Bound states of a network with three attractive vertices and three leads

The wires are AC, BD, CE, DF, EF of length 1; AH, CH, FI, GI of length 2; AB, EG, EH of length 3. Half-infinite leads start at E, H and I. A continuous ψ has the energy ∫ψ′² + Σαψ(vertex)², with α = −1 at D; α = −1/2 at F and I; α = 0 at A, C and E; α = 1 at G and H; α = 2 at B. Count the levels λ = −κ² below the continuum, and bound them.

Bounds on λ and κ are rounded outwards (lower ones down, upper ones up), and for the supersolution κ coth κℓ is rounded down and κ/sinh κℓ up. Percentages and factors come from the printed bounds, and are rounded up.

For given vertex values, named after the vertices, the least energy is approached with ψ linear on the wires and nearly constant on the leads:

11A²/6 + 10B²/3 + 5C²/2 + D² + 8E²/3 + 2F² + 11G²/6 + 7H²/3 + I²/2 − 2AB/3 − 2AC − AH − 2BD − 2CE − CH − 2DF − 2EF − 2EG/3 − 2EH/3 − FI − GI
= (10/3)(B − A/10 − 3D/10)² + (7/10)(D − A/7 − 10F/7)² + (11/6)(G − 2E/11 − 3I/11)² + (4/11)(I − E/4 − 11F/8)² − (13/112)(F + 16A/13 + 126E/13)² + (51/26)(A − 26C/51 + 12E/17 − 13H/51)² + (203/102)(C − 30E/203 − 11H/29)² + (7592/609)(E − 7H/949)² + (1821/949)H².

With one negative square, there is exactly one negative level.

Cutting every wire at its midpoint lowers all levels, and forcing ψ = 0 at a vertex's neighbours raises the lowest. Either way, each attractive vertex is left at the centre of a star, whose κ solves one equation.

vertex | cut star | pinned star
D | κ[2 tanh(κ/2)] = 1, κ ≤ 1.044 | unbound: Σ1/ℓ = 2 ≥ 1
F | κ[2 tanh(κ/2) + tanh(κ)] = 1/2, κ ≤ 0.514 | unbound: Σ1/ℓ = 5/2 ≥ 1/2
I | κ[1 + 2 tanh(κ)] = 1/2, κ ≤ 0.312 | unbound: Σ1/ℓ = 1 ≥ 1/2

So λ₁ ≥ −1.09. No pinned star binds, though the network does.

For given vertex values, the least energy plus κ²∫ψ² is a quadratic form. Its matrix Q has the diagonal α + κ×(leads) + Σκ coth κℓ and the off-diagonals −κ/sinh κℓ. At κ = 0.27, (κ coth κℓ, κ/sinh κℓ) is (1.024, 0.988) for ℓ = 1; (0.547, 0.477) for ℓ = 2; (0.403, 0.300) for ℓ = 3. Rounded down and applied to (20, 33, 24, 107, 36, 80, 19, 12, 55), Q gives

A: 1.974×20 − 0.300×33 − 0.988×24 − 0.477×12 = 0.144
B: 3.427×33 − 0.300×20 − 0.988×107 = 1.375
C: 2.595×24 − 0.988×(20 + 36) − 0.477×12 = 1.228
D: 1.048×107 − 0.988×(33 + 80) = 0.492
E: 3.124×36 − 0.988×(24 + 80) − 0.300×(19 + 12) = 0.412
F: 2.095×80 − 0.988×(107 + 36) − 0.477×55 = 0.081
G: 1.950×19 − 0.300×36 − 0.477×55 = 0.015
H: 2.767×12 − 0.477×(20 + 24) − 0.300×36 = 1.416
I: 0.864×55 − 0.477×(80 + 19) = 0.297

Such a positive vector with no negative row (a supersolution) makes Q positive semidefinite, so λ₁ ≥ −0.0729. In general Q has one negative pivot for each level below −κ². Take the pivots from A to I.

At κ = 0.262 they are 1.97, 3.38, 2.09, 0.755, 2.64, 0.404, 1.88, 1.99, 0.0048, and at 0.261 the negative one is I's −0.0029, so −0.06865 ≤ λ₁ ≤ −0.06812.

Against that upper bound, κ² of the deepest cut star overstates the binding energy by at most a factor of 17, and the supersolution, with κ set just above the numerical ground state's, overstates it by at most 7.1%.

With R the inverse of the zero-energy form's matrix, changing one α by −1/Rᵥᵥ makes that form singular, and a level passes through zero.

vertex | α | Rᵥᵥ | the count becomes
A | 0 | 0.7748 | 2 for α < about −1.29
B | 2 | 0.1892 | 2 for α < about −3.29
C | 0 | 0.5796 | 2 for α < about −1.73
D | −1 | −567/607 | 0 for α ≥ 40/567 ≈ 0.0705
E | 0 | 0.08024 | 2 for α < about −12.5
F | −1/2 | −1.069 | 0 for α ≥ about 0.435
G | 1 | 856/1821 | 2 for α < −965/856 ≈ −1.13
H | 1 | 949/1821 | 2 for α < −872/949 ≈ −0.919
I | −1/2 | 0.2397 | 2 for α < about −4.67